Anticommuting sets for the transverse-field Ising model on an infinite decorated chain of three sites per cell

Each site has a spin ½ with Pauli matrices X, Y, Z, and a string is a product of these. H is the sum of h over all shifts of the site numbers by multiples of 3. Enclose the ground-state energy per cell, e₀, for
  (a) h = −3Z₁Z₂ − 2Z₁Z₃ − 2Z₂Z₃ − 3Z₂Z₄ − 2Z₂Z₅ − 3Z₃Z₄ − 2X₁ − 4X₂ − 2X₃
  (b) h = −Z₁Z₂ + Z₁Z₃ − Z₂Z₃ − Z₂Z₄ + Z₂Z₅ + Z₃Z₄ − 4X₁ − 3X₂ − X₃
  (c) h = −Z₁Z₂ − Z₁Z₃ − Z₂Z₃ − Z₂Z₄ − Z₂Z₅ − Z₃Z₄ − X₁ − X₂ − X₃

Bounds are rounded outwards (lower ones down, upper ones up). Percentages come from the rounded numbers as printed.

(a) Giving each term its own lowest eigenvalue, e₀ ≥ −23. After averaging the state over shifts, a string and its shifts have the same mean. These terms anticommute:
  Z₁Z₂ with X₁, X₂
  Z₁Z₃ with X₁, X₃
  Z₂Z₃ with X₂, X₃
  Z₂Z₄ with X₂, X₄
  Z₂Z₅ with X₂, X₅
  Z₃Z₄ with X₃, X₄
A sum Σ aP of mutually anticommuting strings squares to Σ a², so it is at least −√(Σ a²). Splitting the terms into such groups,
  −2X₁ − 3Z₁Z₂ ≥ −√(4 + 9) = −√13
  −4X₂ − 3Z₂Z₄ ≥ −√(16 + 9) = −5
  −2X₃ − 3Z₃Z₄ ≥ −√(4 + 9) = −√13
  −2Z₁Z₃ − 2Z₂Z₃ − 2Z₂Z₅ ≥ −6 (term by term)
and e₀ ≥ −11 − 2√13 ≥ −18.2112.

Putting a = ⟨P⟩ gives Σ⟨P⟩² ≤ 1 on any such set. These inequalities can be added with weights, even where the sets overlap. The weighted sets
  3 × {Z₁Z₂, X₁}
  1 × {Z₁Z₃, X₁}
  1 × {Z₁Z₃, X₃}
  2 × {Z₂Z₃, X₂}
  3 × {Z₂Z₄, X₂}
  3 × {Z₃Z₄, X₃}
  2 × {Z₂Z₅, X₂}
add up to 3⟨Z₁Z₂⟩² + 2⟨Z₁Z₃⟩² + 2⟨Z₂Z₃⟩² + 3⟨Z₂Z₄⟩² + 2⟨Z₂Z₅⟩² + 3⟨Z₃Z₄⟩² + 4⟨X₁⟩² + 7⟨X₂⟩² + 4⟨X₃⟩² ≤ 15. By Cauchy–Schwarz, with each squared coupling divided by its coefficient in that sum,
  ⟨h⟩² ≤ 15·(9/3 + 4/2 + 4/2 + 9/3 + 4/2 + 9/3 + 4/4 + 16/7 + 4/4) = 2025/7,
so e₀ ≥ −45√7/7 ≥ −17.0085.

For an upper bound, take these blocks side by side (unnormalized, with Z = 1 on ↑), repeated every three sites:
  |↑⟩ + 6|↓⟩ on site 2, with ⟨X₂⟩ = 12/37, ⟨Z₂⟩ = −35/37
  |↑↓⟩ + |↓↑⟩ + 7|↓↓⟩ on sites 3 and 4, with ⟨X₃⟩ = ⟨X₄⟩ = 14/51, ⟨Z₃⟩ = ⟨Z₄⟩ = −49/51, ⟨Z₃Z₄⟩ = 47/51
A term's mean is the product of its parts' means in the blocks. This gives ⟨h⟩ = −3·(−49/51)·(−35/37) − 2·(−49/51)·(−49/51) − 2·(−35/37)·(−49/51) − 3·(−35/37)·(−49/51) − 2·(−35/37)·(−35/37) − 3·(47/51) − 2·(14/51) − 4·(12/37) − 2·(14/51) ≤ −16.0666.

Hence −17.0085 ≤ e₀ ≤ −16.0666, a gap of 5.9% of the trial energy's depth below the spectrum's mean (at 0). A ring of 12 sites gives −16.134 (uncertified).

(b) Term by term, e₀ ≥ −14. Grouping the terms,
  −4X₁ − Z₁Z₂ ≥ −√(16 + 1) = −√17
  −3X₂ − Z₂Z₃ ≥ −√(9 + 1) = −√10
  −X₃ + Z₁Z₃ ≥ −√(1 + 1) = −√2
  −Z₂Z₄ + Z₃Z₄ + Z₂Z₅ ≥ −3 (term by term)
and e₀ ≥ −3 − √2 − √10 − √17 ≥ −11.6996.

The weighted sets
  4 × {Z₁Z₂, X₁}
  4 × {Z₁Z₃, X₁}
  4 × {Z₂Z₃, X₂}
  1 × {Z₂Z₄, X₂}
  3 × {Z₂Z₄, X₄}
  3 × {Z₃Z₄, X₃}
  1 × {Z₃Z₄, X₄}
  4 × {Z₂Z₅, X₂}
add up to 4⟨Z₁Z₂⟩² + 4⟨Z₁Z₃⟩² + 4⟨Z₂Z₃⟩² + 4⟨Z₂Z₄⟩² + 4⟨Z₂Z₅⟩² + 4⟨Z₃Z₄⟩² + 12⟨X₁⟩² + 9⟨X₂⟩² + 3⟨X₃⟩² ≤ 24. By Cauchy–Schwarz,
  ⟨h⟩² ≤ 24·(1/4 + 1/4 + 1/4 + 1/4 + 1/4 + 1/4 + 16/12 + 9/9 + 1/3) = 100,
so e₀ ≥ −10.

For an upper bound, start from the state with X₁ = X₂ = X₃ = 1, repeated every three sites. With c = cos θ and s = sin θ, U = exp(iθG/2) has U†PU = cP + i·sPG if P anticommutes with G. Apply U, with all its repeats, in turn for
  G = Y₂Z₃, c₁ = 24/25, s₁ = 7/25
  G = Z₁Y₃, c₂ = 40/41, s₂ = −9/41
  G = Y₃Z₄, c₃ = 40/41, s₃ = −9/41
Only products of the fixed strings have nonzero means in the starting state, so ⟨Z₁Z₂⟩ = ⟨Z₂Z₄⟩ = ⟨Z₂Z₅⟩ = 0, ⟨Z₁Z₃⟩ = c₁s₂c₃ = −1728/8405, ⟨Z₂Z₃⟩ = s₁c₂c₃ = 448/1681, ⟨Z₃Z₄⟩ = c₁c₂s₃ = −1728/8405, ⟨X₁⟩ = c₂c₃ = 1600/1681, ⟨X₂⟩ = c₁ = 24/25, ⟨X₃⟩ = c₁c₂c₃ = 1536/1681. This gives ⟨h⟩ = −1728/8405 − 448/1681 − 1728/8405 − 4·(1600/1681) − 3·(24/25) − 1536/1681 ≤ −8.2786.

Hence −10 ≤ e₀ ≤ −8.2786, a gap of 21% of the trial energy's depth below the spectrum's mean (at 0). A ring of 12 sites gives −8.456.

(c) Term by term, e₀ ≥ −9. Grouping the terms,
  −X₁ − Z₁Z₂ ≥ −√(1 + 1) = −√2
  −X₂ − Z₂Z₃ ≥ −√(1 + 1) = −√2
  −X₃ − Z₁Z₃ ≥ −√(1 + 1) = −√2
  −Z₂Z₄ − Z₃Z₄ − Z₂Z₅ ≥ −3 (term by term)
and e₀ ≥ −3 − 3√2 ≥ −7.2427.

The weighted sets
  1 × {Z₁Z₂, X₁}
  1 × {Z₁Z₃, X₁}
  1 × {Z₂Z₃, X₃}
  1 × {Z₂Z₄, X₂}
  1 × {Z₃Z₄, X₃}
  1 × {Z₂Z₅, X₂}
add up to ⟨Z₁Z₂⟩² + ⟨Z₁Z₃⟩² + ⟨Z₂Z₃⟩² + ⟨Z₂Z₄⟩² + ⟨Z₂Z₅⟩² + ⟨Z₃Z₄⟩² + 2⟨X₁⟩² + 2⟨X₂⟩² + 2⟨X₃⟩² ≤ 6. By Cauchy–Schwarz,
  ⟨h⟩² ≤ 6·(1 + 1 + 1 + 1 + 1 + 1 + 1/2 + 1/2 + 1/2) = 45,
so e₀ ≥ −3√5 ≥ −6.7083.

For an upper bound, take these blocks side by side, repeated every three sites:
  7|↑↑⟩ + |↑↓⟩ + |↓↑⟩ on sites 1 and 2, with ⟨X₁⟩ = ⟨X₂⟩ = 14/51, ⟨Z₁⟩ = ⟨Z₂⟩ = 49/51, ⟨Z₁Z₂⟩ = 47/51
  6|↑⟩ + |↓⟩ on site 3, with ⟨X₃⟩ = 12/37, ⟨Z₃⟩ = 35/37
This gives ⟨h⟩ = −47/51 − (49/51)·(35/37) − (49/51)·(35/37) − (49/51)·(49/51) − (49/51)·(49/51) − (35/37)·(49/51) − 14/51 − 14/51 − 12/37 ≤ −6.3676.

Hence −6.7083 ≤ e₀ ≤ −6.3676, a gap of 5.4% of the trial energy's depth below the spectrum's mean (at 0). A ring of 12 sites gives −6.393.